Is Seidl's plan optimal for five electrons with a softened Coulomb repulsion?

On a continuous line, the unit cells from x = 0 to 13 have constant densities ρ = A 0.05, B 0.15, C 0.25, D 0.4, E 0.6, F 0.7, G 0.75, H 0.7, J 0.55, K 0.4, L 0.25, M 0.15, P 0.05. Pairs at distance d repel with w = 1/√(d² + 12.25). V is the least mean repulsion of any plan, a joint distribution of the 5 positions with density ρ.

Bounds on V are rounded outwards (lower ones down, upper ones up), and percentages come from the printed numbers. Numbers after “at least” are rounded down, and those after “within” up, as is the constant κ.

With ∫xρ = 32.4 and ∫x²ρ ≈ 242.667, the mean d² of a pair is at most (1/2)(242.667 − 1049.76/5) ≈ 16.36, which would need a fixed centre of mass. As w is falling and convex in d², V ≥ 1.869.

The running totals of ρ are 0.05, 0.2, 0.45, 0.85, 1.45, 2.15, 2.9, 3.6, 4.15, 4.55, 4.8, 4.95, 5. Seidl's plan puts particles where they reach t, t + 1, t + 2, t + 3 and t + 4, for t uniform in (0, 1), moving linearly through
t | positions | repulsion, at the unrounded positions
0 | 0, 4.25, 5.79, 7.14, 8.73 | 1.965
0.05 | 1, 4.33, 5.86, 7.21, 8.82 | 2.033
0.15 | 1.67, 4.5, 6, 7.36, 9 | 2.076
0.2 | 2, 4.58, 6.07, 7.43, 9.13 | 2.095
0.45 | 3, 5, 6.4, 7.79, 9.75 | 2.133
0.55 | 3.25, 5.14, 6.53, 7.93, 10 | 2.133
0.6 | 3.38, 5.21, 6.6, 8, 10.2 | 2.126
0.8 | 3.88, 5.5, 6.87, 8.36, 11 | 2.094
0.85 | 4, 5.57, 6.93, 8.45, 11.33 | 2.075
0.9 | 4.08, 5.64, 7, 8.55, 11.67 | 2.052
0.95 | 4.17, 5.71, 7.07, 8.64, 12 | 2.031
1 | 4.25, 5.79, 7.14, 8.73, 13 | 1.962
Integrating over t gives V ≤ 2.08886. The plan would be optimal if w were convex in d, but w is concave below d ≈ 2.47. The tangent at d = 4.46 stays under w down to 0, and using it on that stretch makes w convex and gives V ≥ 2.02976. The two differ because neighbours come within 1.36.

A plan on cell centres becomes a continuous one, with the same distances, when all particles slide together across their cells. This one gives V ≤ 2.0902:
probability | cells | d | repulsion, rounded
0.05 | AEGHK | 4, 6, 7, 9, 2, 3, 5, 1, 3, 2 | 1.9320
0.15 | BFFJJ | 4, 4, 7, 7, 0, 3, 3, 3, 3, 0 | 2.0710
0.05 | CFGHK | 3, 4, 5, 7, 1, 2, 4, 1, 3, 2 | 2.1474
0.2 | CFGHL | 3, 4, 5, 8, 1, 2, 5, 1, 4, 3 | 2.0499
0.15 | DEGHK | 1, 3, 4, 6, 2, 3, 5, 1, 3, 2 | 2.1923
0.1 | DEGJK | 1, 3, 5, 6, 2, 4, 5, 2, 3, 1 | 2.1392
0.05 | DFGHL | 2, 3, 4, 7, 1, 2, 5, 1, 4, 3 | 2.1474
0.05 | DFGJM | 2, 3, 5, 8, 1, 3, 6, 2, 5, 3 | 2.0078
0.05 | DFGJP | 2, 3, 5, 9, 1, 3, 7, 2, 6, 4 | 1.9320
0.05 | EEGJK | 0, 2, 4, 5, 2, 4, 5, 2, 3, 1 | 2.2256
0.1 | EEHHM | 0, 3, 3, 7, 3, 3, 7, 0, 4, 4 | 2.0710

For a lower bound, take any plan and round each coordinate up or down at random, independently and without bias, to a mesh of spacing h. That adds a variance of h²/6 on average, so if w″ ≤ κ the repulsion rises by at most κh²/6 for each pair, or 5κh²/3 in all. Here w″ peaks at d² = 18.375, and κ = 0.00473 suffices. Whatever the plan, each cell's weight goes equally to its ends, giving node occupations m. So for any potential u on the nodes, the rounded plan costs at least the mesh bound, Σmu + min(repulsion − Σu), minimized over all their configurations. For h = 1, with an optimal u rounded:
x = 0, 1, 2, 3, 4, 5, 6, 7, 8, 9, 10, 11, 12, 13: m = 0.025, 0.1, 0.2, 0.325, 0.5, 0.65, 0.725, 0.725, 0.625, 0.475, 0.325, 0.2, 0.1, 0.025; u = 0, 0.0684, 0.1509, 0.2439, 0.339, 0.4048, 0.4422, 0.4422, 0.4048, 0.339, 0.2439, 0.1509, 0.0684, 0
Rounded down, Σmu is 1.72041 and the minimum is 0.35460, with particles at 0, 5, 6, 8 and 9.

Finer meshes, with upper bounds from sliding plans across cells of side h (the best of which stands for V in gap/V), give
h | nodes | mesh bound | 5κh²/3, rounded up | V ≥ | V ≤ | gap/V | time
1 | 14 | 2.0750 | 0.0079 | 2.0671 | 2.0902 | 1.1% | 0.06 s
1/2 | 27 | 2.0804 | 0.0020 | 2.0784 | 2.0842 | 0.28% | 0.3 s
1/4 | 53 | 2.08205 | 0.00050 | 2.08155 | 2.08294 | 0.067% | 5 s

In the finest mesh plan, particles can coincide, and the centre of mass has variance 0.17, against 0.43 in Seidl's. A particle's mean distance to its nearest neighbour, by its cell, is (uncertified)
cell | A | B | C | D | E | F | G | H | J | K | L | M | P
Seidl's plan | 3.79 | 2.96 | 2.29 | 1.79 | 1.49 | 1.37 | 1.38 | 1.37 | 1.53 | 1.86 | 2.36 | 3.00 | 3.82
mesh plan | 4.19 | 3.50 | 3.00 | 1.59 | 0.79 | 0.68 | 0.88 | 0.77 | 0.73 | 1.69 | 2.98 | 3.62 | 4.31

The best of these bounds are 2.08155 ≤ V ≤ 2.08294, so Seidl's plan is too high by at least 0.28%. Changing the range in w = 1/√(d² + s), and taking the better of the mesh h = 1/4 and the bounds from Seidl's plan:
s | V ≥ | V ≤ | Seidl's plan | which is
1 | 3.4304 | 3.4305 | 3.4305 | optimal, as the tangent at d = 1.28 leaves w unchanged at all its distances
4 | 2.7841 | 2.7866 | 2.7866 | within 0.090%, but not proved optimal
30.25 | 1.52746 | 1.52803 | 1.53397 | too high by at least 0.38%
110.25 | 0.89459 | 0.89473 | 0.89710 | too high by at least 0.26%